Whole electrons as constraints: HPSi⁻ as the Si–P bond stretches, (5e, 5o)

The model geometry is Cs, with these bond lengths in Å: Si–P 2.14; P–H 1.45. Angle: H–P–Si 100°. From there Si–P is set to r = 2.14, 4.3, 5.4 and 6.8 Å, the pieces moving rigidly. At each point H is the Coulomb Hamiltonian of 5 electrons in the 5 active orbitals of a ²A′ CASSCF/cc-pVDZ solution, with 13 inner orbitals (10 a′, 3 a″) kept full. This finite model is defined by its integrals in double precision, and its lower bounds say nothing about the continuum.

The active orbitals are rotated to diagonalize their Löwdin population on one side of the bond, A (Si), assigned to A if that exceeds ½, and made natural within each side. At 6.8 Å, A has orbitals 1, 2, 3 and 4 of these (Cs labels):
1 (a′): Si 3s
2 (a′): Si 3p
3 (a′): Si 3p
4 (a″): Si 3pπ
5 (a′): P 3p

E(r) is H's lowest doublet eigenvalue, in millihartree (mEh) from −630.236 hartree, and the stretching energy is E(6.8 Å) − E(2.14 Å). Do the density-matrix lower bounds share out fractions of an electron, and what does it buy to forbid that?

Energy bounds are rounded outwards (lower ones down, upper ones up). The gaps and percentages that follow come from the printed numbers, and are rounded up where marked ≤.

⟨H⟩ is linear in the one- and two-electron density matrices (the moments), so its minimum under conditions that every state obeys is a lower bound, here certified in interval arithmetic. The minimizing moments are called the optimum. With annihilators a, occupations n = a†a and their total N, ⟨B†B⟩ ≥ 0 for any linear combination B of monomials aa (D), a†a† (Q) or a†a (G). For aaa (T1) or a†aa (T2), the three-electron terms cancel in ⟨B†B + BB†⟩ ≥ 0. With S_z = S = 1/2, the sum rules are ⟨X(N↑ − 3)⟩ = ⟨X(N↓ − 2)⟩ = ⟨XS₊⟩ = 0 for X = 1 or a†a.

A count K, meaning a sum of occupations with integer coefficients, has integer eigenvalues, so ⟨(K − j)(K − j − 1)⟩ ≥ 0 for every whole j. This cut is linear in the moments. It says that if ⟨K⟩ has the fractional part f, then K's variance is at least f(1 − f), where G only asks for 0.

Full CI gives a numerically exact trial state Ψ, and a stretching energy of 124.645 mEh. Each lower bound below is followed by its gap to the trial energy, as a share of that. N_A counts the active electrons on A, and is listed by its mean and variance (rounded and uncertified).
r | E ≤ | N_A in Ψ | E ≥ by DQG | its N_A | E ≥ by DQG+T1+T2 | its N_A
2.14 Å | 0.485 | 3.253, 0.208 | −0.585 (0.86%) | 3.260, 0.209 | 0.484 (≤ 0.00081%) | 3.253, 0.208
4.3 Å | 118.699 | 4.043, 0.050 | 116.39 (1.9%) | 4.040, 0.047 | 118.697 (≤ 0.0017%) | 4.043, 0.050
5.4 Å | 124.473 | 4.005, 0.006 | 121.91 (2.1%) | 4.005, 0.005 | 124.472 (≤ 0.00081%) | 4.005, 0.006
6.8 Å | 125.130 | 4.000, 0.000 | 122.52 (2.1%) | 4.000, 0.000 | 125.129 (≤ 0.00081%) | 4.000, 0.000
At 6.8 Å neither optimum clearly breaks the cut for N_A, but other counts can still be too sharp.

At 6.8 Å, Ψ has the leading weights |21101⟩ 0.978, |01121⟩ 0.019, |11021⟩ 0.0029 (digits are occupations), and the mean occupations 1.96, 1.00, 1.00, 0.04, 1.00. The DQG optimum has 1.95, 1.00, 0.99, 0.06, 1.00. A search over coefficients 0 and ±1 now adds, at first one at a time, cuts that are violated by over 0.001 (n with no arrow counts both spins). Each line describes the optimum under the cuts above it, only the first few are shown, and a sum marked ≈ was taken before rounding. From DQG, each line's cut is the best of up to six tried.

From DQG, where E ≥ 122.52:
K = n₁↓ + n₂↑ + n₃↑ + n₄↑ + n₅↑ − n₁↑ − n₂↓ − n₃↓ − n₄↓ has the mean 1.680 and the variance 0.186, below 0.680×0.320 = 0.218 (in Ψ, 1.663 and 0.231). Imposing ⟨(K − 1)(K − 2)⟩ ≥ 0 gives E ≥ 122.87, with 13% of the gap closed.
K = n₁↑ + n₅↑ − n₁↓ − n₃↓ has the mean 0.165 and the variance 0.127, below 0.165×0.835 = 0.138 (in Ψ, 0.169 and 0.142). Imposing ⟨K(K − 1)⟩ ≥ 0 gives E ≥ 122.93, with 16% of the gap closed so far.
K = n₁↑ + n₅↑ − n₁↓ has the mean 0.3182 and the variance 0.2123, below 0.3182×0.6818 = 0.2169 (in Ψ, 0.3353 and 0.2238). Imposing ⟨K(K − 1)⟩ ≥ 0 gives E ≥ 123.06, with 21% of the gap closed so far.

At 4.3 Å, the orbitals are 1 [Si 3s, a′], 2 [Si 3p, a′], 3 [Si 3p, a′], 4 [Si 3pπ, a″] and 5 [P 3p, a′], with the first 4 on A. Ψ has the leading weights |21101⟩ 0.927, |22100⟩ 0.046, |01121⟩ 0.018, |20102⟩ 0.0040, and the mean occupations 1.96, 1.04, 1.00, 0.04, 0.96. The DQG optimum has 1.95, 1.03, 1.00, 0.06, 0.96.

From DQG, where E ≥ 116.39:
K = n₁↑ + n₅↑ − n₁↓ has the mean 0.312 and the variance 0.196, below 0.312×0.688 = 0.215 (in Ψ, 0.327 and 0.221). Imposing ⟨K(K − 1)⟩ ≥ 0 gives E ≥ 116.757, with 16% of the gap closed.
K = n₁↑ + n₂ + n₅ − n₃ has the mean 1.967 and the variance 0.022, below 0.967×0.033 = 0.032 (in Ψ, 1.977 and 0.024). Imposing ⟨(K − 1)(K − 2)⟩ ≥ 0 gives E ≥ 116.777, with 17% of the gap closed so far.
K = n₁↑ + n₃↓ + n₄↓ has the mean 1.1185 and the variance 0.1006, below 0.1185×0.8815 = 0.1045 (in Ψ, 1.1171 and 0.1046). Imposing ⟨(K − 1)(K − 2)⟩ ≥ 0 gives E ≥ 116.787, with 17% of the gap closed so far.

The lower bounds after up to 24 such cuts each (at most 12 a round), with the share of each gap that the cut for N_A alone closes, and that all of them close (– if the search found none violated by over 0.001 at the start, or there was no gap):
r | DQG and cuts | N_A alone | all cuts | DQG+T1+T2 and cuts | N_A alone | all cuts
2.14 Å | −0.585 (0.86%) | – | – | 0.484 (≤ 0.00081%) | – | –
4.3 Å | 116.793 (1.5%) | – | 17% | 118.697 (≤ 0.0017%) | – | –
5.4 Å | 122.44 (1.6%) | – | 21% | 124.472 (≤ 0.00081%) | – | –
6.8 Å | 123.09 (1.6%) | – | 22% | 125.129 (≤ 0.00081%) | – | –

At 6.8 Å, DQG with cuts (6.0 s, the whole search included) is still looser than DQG+T1+T2 without (1.1 s). In this orbital space the stretching energy is at least 122.52 − 0.485 = 122.035 mEh by DQG, and at least 125.129 − 0.485 = 124.644 by DQG+T1+T2.